Moment hierarchy for the spin-1/2 Heisenberg model on the hexaboride net, J = (1, 1)

Spins 1/2 sit on the infinite hexaboride net (octahedra joined into a cubic array). Its 3D cell has six sites (A1 to A6), and A3(1,0,0) is A3 shifted by (1,0,0) cells. Each cell's 15 bonds form two symmetry classes:
class 1, J₁ = 1: A1–A2, A1–A4, A1–A5, A1–A6, A2–A3, A2–A4, A2–A6, A3–A4, A3–A5, A3–A6, A4–A5, A5–A6 (making octahedra)
class 2, J₂ = 1: A1–A3(1,0,0), A2–A5(0,−1,0), A4–A6(0,0,1) (making dimers)
H = Σ J Sᵢ·Sⱼ counts each bond once, with ħ = 1. Bound the ground-state energy per site, e.

Bounds and proved ranges are rounded outwards (lower ends down, upper ends up), and a tiny safety margin can shift even round values. Gaps and percentages come from the printed numbers.

Let c₁, c₂ be the means of ⟨S·S⟩ over each class. Then e = 2c₁ + 0.5 c₂. Squares give a first bound. Their four-spin terms cancel by S×S = iS, and an unbonded pair is given its extreme S·S.
Let S be A1's spin, and L₁ the sum over A2, A4, A5, A6 and L₂ the spin of A3(1,0,0). For U = −2.73 S − 0.39 L₁ − 0.73 L₂ + iS×(0.98 L₁ + L₂) and V = 1.35 + S·(0.98 L₁ + L₂),
  0 ≤ U†·U + V² = 7.412175 + 8.4014 S·L₁ + 9.6858 S·L₂ + 0.8724 L₁² + 2.0394 L₁·L₂ + 1.2829 L₂².
On average S·L₁ = 4c₁, S·L₂ = c₂, L₁² ≤ 4 + 8c₁, L₁·L₂ ≤ 1 and L₂² = 0.75, so 40.5848 c₁ + 9.6858 c₂ ≥ −13.90335.
Multiplying by 0.04928 gives e ≥ −0.68516 + R, with the remainder R = −0.00002 c₁ + 0.02269 c₂ (rounded away from zero). Since c₁ ≤ 1/4 and c₂ ≥ −3/4, R ≥ −0.01703. So e ≥ −0.7022.

Any state bounds e from above. These repeat a unit along the given cell vectors, perhaps with commuting or disjoint gates on top, so that interval arithmetic can evaluate them on the infinite lattice.
optimized unit | repeated by | e ≤
twelve unentangled spins | (1,1,0) (1,0,1) (0,1,1) | −0.375 + 10⁻⁶
twelve spins with 30 commuting gates exp(−iθSᶻSᶻ), one a bond, in local axes | (1,1,0) (1,0,1) (0,1,1) | −0.5074
one 12-site cluster | (1,1,0) (1,0,1) (0,1,1) | −0.5074
one 12-site cluster joined by three 4-site gates | (1,1,0) (1,0,1) (0,1,1) | −0.5372

The matrix ⟨P†Q⟩ over any list of operators is positive semidefinite in every state. A ground state averaged over symmetries keeps its energy, so entries can be equated under translations and 48 point operations, and many vanish or coincide by spin symmetries and time reversal. Optimizing over the remaining entries, or moments, is a semidefinite program, whose dual certificate is verified in interval arithmetic. The list is centred on A1, with 1 included, and reach is the sum of an operator's sites' distances from the centre, in bonds. For example, with A1, A2, A3(1,0,0) as sites 0 to 2, the matrix's real part, summed over components, includes
P \ Q | S₀ | S₁ | S₂ | iS₀×S₁ | iS₀×S₂
S₀ | 3/4 | c₁ | c₂ | −c₁ | −c₂
S₁ | c₁ | 3/4 | ⟨S₁·S₂⟩ | c₁ | 0
S₂ | c₂ | ⟨S₁·S₂⟩ | 3/4 | 0 | c₂
iS₀×S₁ | −c₁ | c₁ | 0 | 3/8 − (1/2)c₁ | (1/2)⟨S₁·S₂⟩
iS₀×S₂ | −c₂ | 0 | c₂ | (1/2)⟨S₁·S₂⟩ | 3/8 − (1/2)c₂

rung | operators added (how many) | moments | e ≥ | relative gap to −0.5372 | uncertified c₁, c₂ | seconds
1 | Sᵢ to reach 1 (6) | 4 | −1.1251 | 109% | −0.38, −0.75 | <0.1
2 | Sᵢ to reach 4 (74) | 64 | −1.1251 | 109% | −0.38, −0.75 | <0.1
3 | Sᵢ·Sⱼ on bonds to reach 6 (66) | 146 | −0.8120 | 51% | −0.25, −0.62 | 0.1
4 | Sᵢ×Sⱼ on bonds to reach 6 (66) | 305 | −0.6200 | 15% | −0.21, −0.42 | 0.4
5 | rank-2 SᵢSⱼ on bonds to reach 6 (66) | 305 | −0.6200 | 15% | −0.21, −0.42 | 0.4
6 | products of spins two steps apart to reach 4 (162) | 939 | −0.6075 | 13% | −0.21, −0.39 | 2
7 | three-spin products to reach 3 (104) | 1283 | −0.5934 | 10% | −0.19, −0.41 | 5
8 | Sᵢ·Sⱼ on bonds to reach 11 (384); Sᵢ×Sⱼ on bonds to reach 9 (227); rank-2 SᵢSⱼ on bonds to reach 10 (271); products of spins two steps apart to reach 5 (186); three-spin products to reach 5 (200) | 4182 | −0.5871 | 9.3% | −0.20, −0.39 | 76
Rank 2 is the symmetric traceless part of the tensor product, and pairs two steps apart get all three products. Three-spin products live on connected triples, as Sᵢ(Sⱼ·Sₖ) and Sᵢ·(Sⱼ×Sₖ). The levels of a two-arm star require c₁ + c₂ ≥ −1, but rungs 1 and 2 have −1.13 and −1.13. Rung 3 has −0.87. Here and below, a list inherits the bound of any list that it contains, where that is higher than its own solve gave.

Starting from rung 7's −0.5934, each group of operators is either dropped or extended by one shell, and the extensions' gains were used to choose rung 8:
operators | e ≥ if dropped | next reach (how many) | moments | e ≥ if extended
Sᵢ | −0.5963 | 5 (131) | 1564 | −0.5931
Sᵢ·Sⱼ on bonds | −0.5938 | 7 (119) | 1446 | −0.5924
Sᵢ×Sⱼ on bonds | −0.5977 | 7 (119) | 1604 | −0.5896
rank-2 SᵢSⱼ on bonds | −0.5934 | 7 (119) | 1767 | −0.5934
products of spins two steps apart | −0.5960 | 5 (186) | 1433 | −0.5933
three-spin products | −0.6075 | 4 (160) | 1487 | −0.5911
Dropping three-spin products costs most, 0.0141 or 25% of that rung's gap. Of the extensions that were run, that of Sᵢ×Sⱼ on bonds gains most, 0.0038 or 6.8% of that rung's gap. Adding Sᵢ·Sⱼ on bonds gained 0.3131 at first, but only 0.0004 of that is lost by dropping them now.

Rung 8 raises the −0.7022 worked out above to −0.5871, with a separate certificate that isn't printed. So −0.5871 ≤ e ≤ −0.5372, which is 0.1622 to 0.2121 below the unentangled state's −0.375. Diagonalizing 12 sites with periods (1,1,0) (1,0,1) (0,1,1) gives an uncertified −0.6092, which the lower bound rules out for the infinite lattice. Minimizing and maximizing a mean under rung 7 and e ≤ −0.5372 bounds it too.
symmetry-averaged mean | rung 8, uncertified | best trial state | proved range
c₁ | −0.195 | −0.186 | −0.246 to −0.108
c₂ | −0.393 | −0.332 | −0.639 to −0.092
S·S on A1–A3 (2 steps) | 0.216 | not run | ≥ 0.034
S·S on A1–A2(1,0,0) (2 steps) | 0.097 | not run | 0.006 to 0.135
S·S on A1–A2(1,1,0) (3 steps) | −0.093 | not run | −0.203 to 0.202
S·S on A1–A1(1,0,0) (3 steps) | −0.169 | not run | −0.373 to 0.108
S·S on A1–A3(1,1,0) (4 steps) | 0.042 | not run | not run

At other values of J₂, rung 7 and a state with commuting gates, its repeating unit and angles chosen afresh for each row, give these bounds, beside the rung's uncertified means:
J₂ | e ≥ | e ≤ | relative gap | c₁ | c₂ | S·S on A1–A3
0.25 | −0.5032 | −0.3984 | 26% | −0.25 | −0.06 | 0.25
0.5 | −0.5173 | −0.4273 | 21% | −0.24 | −0.18 | 0.24
0.75 | −0.5480 | −0.4634 | 18% | −0.22 | −0.31 | 0.23
1.25 | −0.6492 | −0.5594 | 16% | −0.17 | −0.48 | 0.20
1.5 | −0.7127 | −0.6194 | 15% | −0.16 | −0.53 | 0.17
2 | −0.8575 | −0.7630 | 12% | −0.12 | −0.62 | 0.12